The anatomy of a DQG certificate for cyclic CH₃PS with P–S at 2.8 Å, (6e, 6o)

The model geometry is C1, with these bond lengths in Å: C–S 1.81; C–P 1.84; P–S 2.12; C–H1 1.09; C–H2 1.09; P–H3 1.43. Angles: H1–C–P 116°, H2–C–P 118°, H3–P–C 96°. Dihedrals: S–C–P–H3 −96°, H1–C–P–S −110°, H2–C–P–S 110°. From there P–S is set to 2.8 Å, with the other exactly given coordinates fixed. H is the Coulomb Hamiltonian of 6 electrons in the 6 natural orbitals of a singlet CASSCF/cc-pVDZ solution, with 17 inner orbitals kept full. This finite model is defined by its integrals in double precision, and its lower bounds say nothing about the continuum.

Orbitals (main atomic weights):
1: σ(C–H2); C 2p 45%, H2 1s 41%
2: σ(P–H3); H3 1s 47%, P 3p 45%
3: mixed; S 3p 53%, P 3p 45%
4: σ*(P–S); P 3p 53%, S 3p 45%
5: σ*(P–H3); H3 1s 47%, P 3p 39%
6: σ*(C–H2); H2 1s 52%, C 2p 27%

The determinant Φ with occupations |222000⟩ lies at −777.7838 hartree. E is H's lowest singlet eigenvalue, in millihartree (mEh) from there, and −E will be called the correlation energy. Which spin and symmetry blocks of the D, Q and G conditions carry the lower bound, and which squares hold its slack?

Energy bounds are rounded outwards (lower ones down, upper ones up). The gaps and percentages that follow come from the printed numbers, except the channels' shares in Φ and Ψ, which are rounded to add up to 100%.

⟨H⟩ is linear in the one- and two-electron density matrices (the moments), so its minimum under conditions that every state obeys is a lower bound, here certified in interval arithmetic. The minimizing moments are called the optimum. With annihilators a, occupations n = a†a and their total N, ⟨B†B⟩ ≥ 0 for any linear combination B of monomials aa (D), a†a† (Q) or a†a (G). For aaa (T1) or a†aa (T2), the three-electron terms cancel in ⟨B†B + BB†⟩ ≥ 0. T2′ is ⟨B†B + CC†⟩ ≥ 0, where C is of type a†aa and B adds single annihilators to it. The moments are spin-invariant, and obey the sum rules ⟨X(N − 6)⟩ = ⟨XS_z⟩ = 0 for X = 1 or a†a. So the 6 electrons form 6 singlet and 9 triplet pairs, as do the 6 holes. The singlet operators are P(p,q) = (a_p↑a_q↓ + a_q↑a_p↓)/√2, P(p,p) = a_p↑a_p↓ and C(p,q) = (a†_p↑a_q↑ + a†_p↓a_q↓)/√2, and the triplets are represented by R(p,q) = a_p↑a_q↑ and M(p,q) = a†_p↑a_q↓. Each condition thus splits into a singlet and a triplet channel, which are matrices with a row for each operator.

Full CI (175 singlet functions) gives a state Ψ with the leading weights |222000⟩ 0.820, |220200⟩ 0.159, |202020⟩ 0.0086, |022002⟩ 0.0062, |200220⟩ 0.0017, |020202⟩ 0.0012 and occupations 1.983, 1.976, 1.673, 0.327, 0.024, 0.017. Ψ proves E ≤ −86.5579 and is numerically exact, so a lower bound's gap to that is its own slack. DQG gives E ≥ −87.896 in 0.2 s, a gap of 1.3381 mEh, or 1.5% of the correlation energy.

The multipliers found write H − L = Σ w B†B, with L the bound and w ≥ 0 in mEh, up to the sum rules and the spin average. So in Φ the squares add up to −L = 87.896 mEh. These are the largest, with the leading terms of each normalized B (all such details are uncertified).
block | terms of B that annihilate Φ | its other terms | w | ⟨B†B⟩ in Φ | product
G singlet | 0.48 C(3,4) − 0.45 C(2,5) − 0.40 C(4,4) + … | −0.40 C(3,3) + 0.23 C(1,1) + 0.22 C(4,3) + 0.17 C(2,2) + … | 422 | 0.053 | 22.4
G singlet | 0.72 C(3,4) + 0.32 C(4,4) − 0.23 C(5,5) + … | 0.33 C(3,3) + 0.32 C(4,3) − 0.25 C(2,2) − 0.08 C(1,1) + … | 113 | 0.10 | 11.3
G triplet | 0.88 M(2,5) − 0.25 M(2,2) − 0.18 M(5,5) + … | −0.10 M(5,2) + 0.02 M(5,1) + 0.02 M(4,3) + … | 922 | 0.0099 | 9.13
D singlet | 0.71 P(4,4) + 0.48 P(3,4) + 0.38 P(5,5) + … | 0.32 P(3,3) + 0.06 P(2,2) + … | 73.1 | 0.11 | 8.04
That is 58% of the sum.

In Ψ they add up to the gap, and the bound would be exact if every B annihilated Ψ. These are the largest there.
block | terms of B that annihilate Φ | its other terms | w | ⟨B†B⟩ in Ψ | product
G singlet | 0.77 C(2,3) + 0.54 C(4,5) − 0.20 C(1,3) + … | 0.02 C(4,3) | 40.1 | 0.010 | 0.401
G triplet | 0.88 M(2,5) − 0.25 M(2,2) − 0.18 M(5,5) + … | −0.10 M(5,2) + 0.02 M(5,1) + 0.02 M(4,3) + … | 922 | 0.00020 | 0.184
D singlet | 0.95 P(2,5) + 0.25 P(5,5) + … | 0.03 P(2,2) + … | 349 | 0.00028 | 0.0977
D singlet | 0.98 P(4,5) + 0.18 P(4,6) + … | −0.06 P(2,3) + 0.02 P(1,3) + … | 38.5 | 0.0022 | 0.0847
That is 57% of the sum.

Each channel's share of those two sums, over all its squares before rounding, and the bound without it:
channel | rows | in Φ | in Ψ | E ≥ without it | factor on the gap
D singlet | 21 | 12% | 16% | −88.93 | ×1.77
D triplet | 15 | < 1% | 2% | −87.931 | ×1.03
Q singlet | 21 | 7% | 5% | −88.83 | ×1.70
Q triplet | 15 | < 1% | 5% | −87.909 | ×1.01
G singlet | 36 | 60% | 55% | −115.6 | ×21.7
G triplet | 36 | 21% | 17% | −89.60 | ×2.27

Without the G singlet, the optimum violates G, for example on orbitals 2 [σ(P–H3)], 3 [mixed], 4 [σ*(P–S)] and 5 [σ*(P–H3)]. Take B₁ = a†₄↓a₃↓, B₂ = a†₃↑a₄↑ and B₃ = a†₂↑a₅↑.
rounded mean of | Ψ | optimum
B₁†B₁ = n₃↓(1−n₄↓) = n₃↓ − n₃↓n₄↓ | 0.836 | 0.835
B₂†B₂ = (1−n₃↑)n₄↑ = n₄↑ − n₃↑n₄↑ | 0.163 | 0.165
B₃†B₃ = (1−n₂↑)n₅↑ = n₅↑ − n₂↑n₅↑ | 0.011 | 0.028
B₁†B₂ = a†₃↓a₄↓a†₃↑a₄↑ = a†₃↑a†₃↓a₄↓a₄↑ | −0.369 | −0.371
B₁†B₃ = a†₃↓a₄↓a†₂↑a₅↑ = −a†₂↑a†₃↓a₅↑a₄↓ | 0.014 | 0.091
B₂†B₃ = a†₄↑a₃↑a†₂↑a₅↑ = −a†₂↑a†₄↑a₅↑a₃↑ | −0.007 | 0.011
For B = B₁ + 2B₂ − 2B₃, the last column gives ⟨B†B⟩ = 0.835 + 4×0.165 + 4×0.028 − 4×0.371 − 4×0.091 − 8×0.011 = −0.329, against 0.056 in Ψ.

Without the G triplet, the optimum violates G, for example on orbitals 1 [σ(C–H2)], 4 [σ*(P–S)] and 6 [σ*(C–H2)]. Take B₁ = a†₁↑a₆↓ and B₂ = a†₄↑a₄↓.
rounded mean of | Ψ | optimum
B₁†B₁ = (1−n₁↑)n₆↓ = n₆↓ − n₁↑n₆↓ | 0.008 | 0.009
B₂†B₂ = (1−n₄↑)n₄↓ = n₄↓ − n₄↑n₄↓ | 0.001 | 0.002
B₁†B₂ = a†₆↓a₁↑a†₄↑a₄↓ = −a†₄↑a†₆↓a₄↓a₁↑ | 0.000 | −0.011
In the last column the cross term's size exceeds the Cauchy–Schwarz limit √(0.009×0.002) = 0.004. For B = B₁ + B₂, ⟨B†B⟩ = 0.009 + 0.002 − 2×0.011 = −0.011, against 0.009 in Ψ.

Without the D singlet, the optimum violates D, for example on orbitals 3 [mixed], 4 [σ*(P–S)] and 5 [σ*(P–H3)]. Take B₁ = a₃↓a₃↑, B₂ = a₄↓a₄↑ and B₃ = a₅↓a₅↑.
rounded mean of | Ψ | optimum
B₁†B₁ = n₃↑n₃↓ | 0.836 | 0.835
B₂†B₂ = n₄↑n₄↓ | 0.163 | 0.164
B₃†B₃ = n₅↑n₅↓ | 0.011 | 0.012
B₁†B₂ = a†₃↑a†₃↓a₄↓a₄↑ | −0.369 | −0.369
B₁†B₃ = a†₃↑a†₃↓a₅↓a₅↑ | −0.002 | −0.025
B₂†B₃ = a†₄↑a†₄↓a₅↓a₅↑ | 0.001 | −0.014
For B = B₁ + 2B₂ + 2B₃, the last column gives ⟨B†B⟩ = 0.835 + 4×0.164 + 4×0.012 − 4×0.369 − 4×0.025 − 8×0.014 = −0.149, against 0.056 in Ψ.

Without the Q singlet, the optimum violates Q, for example on orbitals 2 [σ(P–H3)], 3 [mixed] and 4 [σ*(P–S)]. Take B₁ = a†₂↑a†₂↓ and B₂ = a†₃↑a†₄↓.
rounded mean of | Ψ | optimum
B₁†B₁ = (1−n₂↑)(1−n₂↓) = 1 − n₂↑ − n₂↓ + n₂↑n₂↓ | 0.011 | 0.012
B₂†B₂ = (1−n₃↑)(1−n₄↓) = 1 − n₃↑ − n₄↓ + n₃↑n₄↓ | 0.000 | 0.000
B₁†B₂ = a₂↓a₂↑a†₃↑a†₄↓ = a†₃↑a†₄↓a₂↓a₂↑ | 0.000 | −0.016
In the last column B₂ has a mean square of about zero, which by Cauchy–Schwarz leaves no room for such a cross term. For B = B₁ + B₂, ⟨B†B⟩ = 0.012 + 0.000 − 2×0.016 = −0.020, against 0.011 in Ψ.

Adding three-index channels to DQG, one at a time:
added | rows | E ≥ | gap closed | seconds
T1 doublet | 70 | −86.6586 | 92% | 0.3
T1 quartet | 20 | −87.719 | 13% | 0.2
T2′ doublet | 222 | −86.5643 | 99.5% | 1.3
T2′ quartet | 90 | −86.6572 | 93% | 0.3
all four | 402 | −86.5641 | 99.5% | 1.6